Two-sided bounds on the π ionization energies of NH₂BHNHBH₂

B₂H₆N₂ is the planar all-trans zigzag NH₂–BH–NH–BH₂, numbered 1 to 4 in that order. Its chain bonds lie in the yz plane at ±30° to +y, with the even atoms towards +z, and all its angles are 120°. It has N1–B2 = 1.41, B2–N3 = 1.45, N3–B4 = 1.41, N–H = 1.01 and B–H = 1.19 Å. Ĥ is the Coulomb Hamiltonian of 4 π electrons (26 more are frozen) in 4 orbitals: π₁² π₂² of Hartree–Fock (RHF) in cc-pVDZ, and the 2 virtual π combinations closest to the STO-3G space. Its rounded integrals define a finite-basis problem, not the continuum one. Energies are in eV, with totals counted from E(RHF) = −161.883 Eh. The Fock levels are π₁ −12.88 (44% on N3), π₂ −10.82 (57% on N1), π₃ 6.95 (65% on B4) and π₄ 9.96 (53% on B2). Percentages are uncertified weights of orbitals on atoms and, below, of vectors in excitations i → a of the RHF determinant (only the largest are listed).

ψ is the lowest of 20 ¹A′ states (in Cs). Bound the vertical ionization energies I₁ ≤ I₂ ≤ …, counted within each symmetry, to ²A″ states of B₂H₆N₂⁺ in the same orbitals, with trial spaces of up to n + 1 holes and n particles (1h, 2h1p, …) and sharp floors under higher levels. Bounds are rounded outwards. Widths are taken from the printed bounds; other table entries, intermediate steps and diagnostics use unrounded values.

As exceptions, the intervals for I + ε and comparisons between bounds come from the printed numbers. In the tables, the Ritz value θ₁ is an upper bound, and so is rounded up.

A converged Temple bound fixes ψ's energy at −0.2783. Counted from there, Ritz values θ_j are upper bounds on I_j. Let W be the Gram matrix of their residuals, with W₁₁ = σ₁². Let β_m be level m + 1, rounded down after an untimed diagonalization and proved by a Cholesky factorization, so that I_(m+1) ≥ β_m. If θ_m < β_m, the eigenvalues of the m×m matrix θ_j δ_jk − W_jk/√((β_m − θ_j)(β_m − θ_k)) are lower bounds on I₁ to I_m (Lehmann; Temple for m = 1).

²A″ has 20 states, beginning with 95% π₂ hole, 94% π₁ hole, 29% π₂² → π₃ and 70% π₁ π₂ → π₃, and β₁ = 12.32, β₂ = 19.94 and β₃ = 22.00. The bare π₂ hole has θ = 10.824 + 0.278, and 71% of its variance is from 2h1p terms; its largest part is 43% π₁ π₂ → π₄. At 2h1p, θ₁ = 10.446, θ₂ = 12.484, W₁₁ = 5.731, W₂₂ = 4.440 and |W₁₂| = 0.03782. Temple gives I₁ ≥ 10.446 − 5.731/(12.32 − 10.446) ≈ 7.38. For m = 2 the diagonal is 10.446 − 5.731/9.494 = 9.84 and 12.484 − 4.440/7.456 = 11.89, and the coupling 0.03782/√(9.494×7.456) = 0.00450, so I₁ ≥ 9.84 and I₂ ≥ 11.88.
space | size | ms | θ₁ | σ₁ | I₁ ≥ (m = 1) | I₁ ≥ (m = 2) | I₁ ≥ (m = 3) | I₂ without β₁
1h | 2 | 0.5 | 11.11 | 3.96 | −1.75 | 9.33 | – | [11.20, 13.16]
2h1p | 10 | 0.5 | 10.45 | 2.39 | 7.38 | 9.84 | 9.91 | [11.88, 12.49]
3h2p | 18 | 0.5 | 10.257 | 0.463 | 10.152 | 10.234 | 10.238 | [12.310, 12.325]
At 1h, m = 2 is 7.2 times as tight as Temple.

The best bounds, including those from β, compare with Koopmans' theorem (ε is the Fock level, as rounded) as follows, for the distinct tabulated levels enclosed to within 2 eV:
state | largest part | I | width/I | Koopmans' −ε | I + ε
1 ²A″ | 95% π₂ hole | [10.238, 10.257] | 0.19% | 10.82 | [−0.582, −0.563]
2 ²A″ | 94% π₁ hole | [12.32, 12.325] | 0.041% | 12.88 | [−0.560, −0.555]